A Landau-level droplet of ten bosons at L = 21 with Coulomb repulsion: bounds from smaller clusters

Ten bosons in the plane are restricted to one Landau level, with orbitals of angular momentum 0, 1, 2, … and total angular momentum L = 21, which leaves 653 states. A pair of relative angular momentum m (even) has the energy V_m = (2m − 1)!!/(2m)!!, which is 1/r in the lowest level, scaled. Bound the least interaction energy E.

Bounds are rounded outwards (lower ones down, upper ones up), the certificate's constant down, and the first term of each S(x) up. Gaps come from the printed numbers.

The energy is Σ V_m n_m, where n_m ≥ 0 is the mean number of pairs with that m, so conditions on the n_m bound it from below. The m of the 45 pairs sum to 10/2 times the part of L that isn't in the centre of mass, so Σ m n_m ≤ 10·21/2 = 105, a mean m ≤ 7/3. The optimum, on the convex hull of V_m, is n₂ = 37.5 and n₄ = 7.5, with V₂ = 3/8 and V₄ = 35/128, so E ≥ 37.5·(3/8) + 7.5·(35/128) → 16.11.

The guiding-centre structure factor at wave number √x is a mean square. Averaged over directions, that says S(x) = 5 exp(x/2) + Σ n_m L_m(x) ≥ 0, with Laguerre's L_m. With the first term rounded up, that optimum has S(1.5) ≈ 10.59 + 37.5·(−0.875) + 7.5·(−0.289) ≈ −24.4. Imposing it at 19 points up to x = 5 gives 21.49, at n₀ ≈ 9.52, n₂ ≈ 25.95, n₄ ≈ 2.04 and n₆ ≈ 7.49 (rounded afterwards). The rounded certificate is V_m ≥ 0.7648 − 0.101 m + 0.0795 L_m(1.2) + 0.154 L_m(1.5) for m = 0, 2, …, 20, so E ≥ 45·0.7648 − 0.101·105 − 0.0795·9.12 − 0.154·10.59 ≥ 21.45. The unrounded certificate, which isn't printed, proves the stronger 21.49.

Clusters give another bound. Let e_k(M) be the least energy of k particles with angular momentum M. Any k of the ten have the same energy per pair as the whole, and a mean internal M ≤ 21(k − 1)/9, so the lower convex hull of e_k over all M ≤ 21 bounds that energy. Only M near the mean are listed, but the hull also takes in the others, bounded by diagonalization or by the hull for k − 1.
k = 3, mean M ≤ 14/3: for M = 0 to 9, e₃ ≥ 3, 3, 2.0625, 1.5937, 1.5937, 1.5395, 0.9897, 0.9897, 0.9259, 0.8102. The one internal state at M = 3 has (3 V₀ + 9 V₂)/4. The hull rests on M = 3 and 6, so E ≥ (45/3)·[(4/9)·1.5937 + (5/9)·0.9897] ≥ 18.87.
k = 4, mean M ≤ 7: for M = 2 to 12, e₄ ≥ 4.7499, 4.1249, 3.4999, 3.4999, 2.9901, 2.8753, 2.4446, 2.4446, 2.3707, 2.3125, 1.8092. The hull rests on M = 4 and 8, so E ≥ (45/6)·[(1/4)·3.4999 + (3/4)·2.4446] ≥ 20.31.
k = 5, mean M ≤ 28/3: for M = 5 to 14, e₅ ≥ 6.0937, 6.0172, 5.738, 5.028, 4.8664, 4.5121, 4.5121, 4.048, 4.0299, 3.8939. The hull rests on M = 8 and 10, so E ≥ (45/10)·[(1/3)·5.028 + (2/3)·4.5121] ≥ 21.07.
k = 6, mean M ≤ 35/3: for M = 7 to 16, e₆ ≥ 9.3749, 8.6885, 8.2104, 7.7166, 7.596, 7.0676, 7.0676, 6.632, 6.2516, 6.1645. The hull rests on M = 10 and 12, so E ≥ (45/15)·[(1/6)·7.7166 + (5/6)·7.0676] ≥ 21.52.
k = 7, mean M ≤ 14: for M = 9 to 19, e₇ ≥ 12.7041, 11.9225, 11.4976, 10.9796, 10.8929, 10.2357, 9.9086, 9.8087, 9.428, 8.977, 8.8629. The hull rests on M = 14, so E ≥ (45/21)·10.2357 ≥ 21.93.
k = 8, mean M ≤ 49/3: for M = 12 to 21, e₈ ≥ 15.8266, 15.4703, 14.7701, 14.5257, 13.9843, 13.729, 13.1676, 13.0999, 12.5822, 12.2357. The hull rests on M = 14 and 18, so E ≥ (45/28)·[(5/12)·14.7701 + (7/12)·13.1676] ≥ 22.23.

From above, the best single configuration, in the orbitals 0³ 3⁷ (exponents are occupations), has n₀, n₂, …, n₁₄ ≈ 14.81, 19.69, 3.94, 6.56, 0, 0, 0, 0 and, from all its unrounded n_m, E ≤ 24.76. Diagonalization gives 11.61, 22.16, 4.51, 5.63, 1.04, 0.05, 0.004, 8×10⁻⁵ and E ≤ 22.64.
bound | largest matrix | E ≥ | gap/22.64 | time
pairs | 1 | 16.11 | 29% | –
pairs and S(x) | 1 | 21.49 | 5.1% | 4 ms
k = 3 | 12 | 18.87 | 17% | 7 ms
k = 4 | 34 | 20.31 | 10% | 8 ms
k = 5 | 84 | 21.07 | 6.9% | 10 ms
k = 6 | 163 | 21.52 | 4.9% | 20 ms
k = 7 | 436 | 21.93 | 3.1% | 70 ms
k = 8 | 525 | 22.23 | 1.8% | 0.1 s

For L = 18 to 23, the best of these methods, rerun at each L, put E in [23.73, 24.10], [23.23, 23.95], [22.73, 23.13], [22.23, 22.64], [21.73, 22.31], [21.23, 21.77]. So it falls strictly on reaching L = 20 and 21, where the lowest state can't be a centre-of-mass excitation.